²³O in the d5/2–s1/2–d3/2 shell model with a surface delta force

²³O is modelled as seven neutrons outside an inert ¹⁶O core, in the finite basis of the orbits 0d5/2, 1s1/2 and 0d3/2 at ε = 0, 0.9 and 5.1 MeV. They interact only through the surface delta force −4πA δ(Ω₁₂), with all radial integrals set to 1 and A = 0.7 MeV. Bound the ground-state energy E, the lowest of 119 levels.

After allowing for any numerical error, bounds are rounded outwards (lower ones down, upper ones up). Gaps come from the printed numbers, and each set of other percentages is rounded to sum to 100%, counting any unlisted rest.

Diagonal elements of the interaction V, in MeV:
d5/2–d5/2, J = 0, 2, 4: −2.10, −0.48, −0.20
d5/2–s1/2, J = 2, 3: −0.84, 0
d5/2–d3/2, J = 1…4: 0, −0.24, 0, −0.80
s1/2–s1/2, J = 0: −0.70
s1/2–d3/2, J = 1, 2: 0, −0.56
d3/2–d3/2, J = 0, 2: −1.40, −0.28
Between J = 0 pairs in d5/2, s1/2, d3/2, V ≈ [−2.10, −1.21, −1.71; −1.21, −0.70, −0.99; −1.71, −0.99, −1.40].

Average over all determinants of (d5/2)⁶ (s1/2)¹. Pair counts times means of the unrounded V are 15·(−0.420) for d5/2–d5/2 and 6·(−0.350) for d5/2–s1/2. With Σε = 0.9, this centroid, which E can't exceed, is about −7.50.

H is the sum over 21 pairs of V + (ε₁ + ε₂)/6, whose lowest eigenvalues are at least −3.708 (J = 0), −1.947 (J = 2), −0.495 (J = 4) and 0.054 (J = 2). So E ≥ 21·(−3.708) ≥ −77.87. By Sasaki's bound one pair state holds at most (7 − 1)/2 = 3 pairs, so filling the multiplets gives E ≥ 3·(−3.708) + 15·(−1.947) + 3·(−0.495) ≥ −41.82.

Minimizing ⟨H⟩ over two-body density matrices that obey necessary conditions gives a lower bound. Coupled to good angular momentum, the matrix has 30 entries. D, Q and G require ⟨O†O⟩ ≥ 0 for O = aa, a†a† and a†a, and T1 and T2 require ⟨O†O + OO†⟩ ≥ 0 for a†a†a† and a†a†a, in blocks labelled by the rank of O. Where a row's optimum clearly violates a block not yet imposed, one is named.
conditions | blocks, largest size | E ≥ | gap | violated eigenvalue | time
D | 5, 5 | −77.86 | 1658% | G(1): −3.6 | 20 ms
DQ | 10, 5 | −34.73 | 631% | G(1): −1.5 | 30 ms
DG | 11, 8 | −9.25 | 25% | Q(0): −0.15 | 60 ms
DQG | 16, 8 | −8.94 | 17% | T1(3/2): −0.055 | 60 ms
+T1 | 22, 10 | −8.74 | 13% | T2(5/2): −0.0072 | 70 ms
+T2 | 29, 32 | −8.69 | 11% | – | 0.2 s
From above, Hartree–Fock (70 ms) gives −7.55 and diagonalization (119 states, 10 ms) gives −8.21. So −8.69 ≤ E ≤ −8.21 MeV, with the lower bound from the +T2 row, whose own certificate isn't printed. Gaps to that upper bound are shares of 4.20 MeV, the depth of V's lowest eigenvalue.

In the trial state, the DQG certificate's squares make up its gap of 0.73 MeV (G 82%, Q 14%, D 4%). Of its 6 G blocks, these matter most. Listed, from unrounded values, are the lowest eigenvalue at the DQ optimum, the MeV lost if the block is dropped, its squares' value in the trial state, and the main transitions in its leading square.
block | eigenvalue | loss | value | transitions
(1) | −1.50 | 1.9 | 0.35 | 74% d3/2→d3/2, 25% d5/2→d5/2
(2) | −1.40 | 0.21 | 0.12 | 74% d3/2→d5/2, 9% d3/2→s1/2, 7% s1/2→d5/2
(3) | −1.50 | 0.034 | 0.12 | 84% d3/2→d3/2, 14% d5/2→d5/2

The orbits' occupations (uncertified), and the number of pairs in the fullest J = 0 state, with I the total spin:
optimum | d5/2 | s1/2 | d3/2 | pairs | ⟨I²⟩
DQ | 3.87 | 1.13 | 2.00 | 10.15 | −80.3
DQG | 5.23 | 1.47 | 0.30 | 1.34 | 0.05
+T1 | 5.15 | 1.50 | 0.35 | 1.41 | 0.2
+T2 | 5.08 | 1.54 | 0.38 | 1.47 | 0.1
Hartree–Fock | 5.99 | 1.00 | 0.01 | 1.00 | 0.8
diagonalization | 5.86 | 1.01 | 0.13 | 1.02 | 0.8
The +T2 optimum is still no state, as an odd number of nucleons has ⟨I²⟩ ≥ 3/4.

The lowest level of each of these spins, with the same H, has these two lower bounds and upper bound:
I | DQG | +T2 | E ≤
1/2 | −8.88 | −8.64 | −8.21
3/2 | −8.50 | −8.26 | −4.81
5/2 | −7.80 | −7.49 | −7.17
7/2 | −6.65 | −6.16 | −3.28
9/2 | −5.02 | −4.34 | −2.58
11/2 | −2.96 | −1.84 | −1.63
13/2 | −0.45 | 2.71 | 3.01
These figures can't order I = 3/2 against I = 1/2. Above the I = 1/2 level, I = 5/2 lies at 0.72 to 1.47, I = 7/2 lies at 2.05 to 5.36 and I = 9/2 lies at 3.87 to 6.06 MeV, and I = 11/2 and 13/2 lie above it too.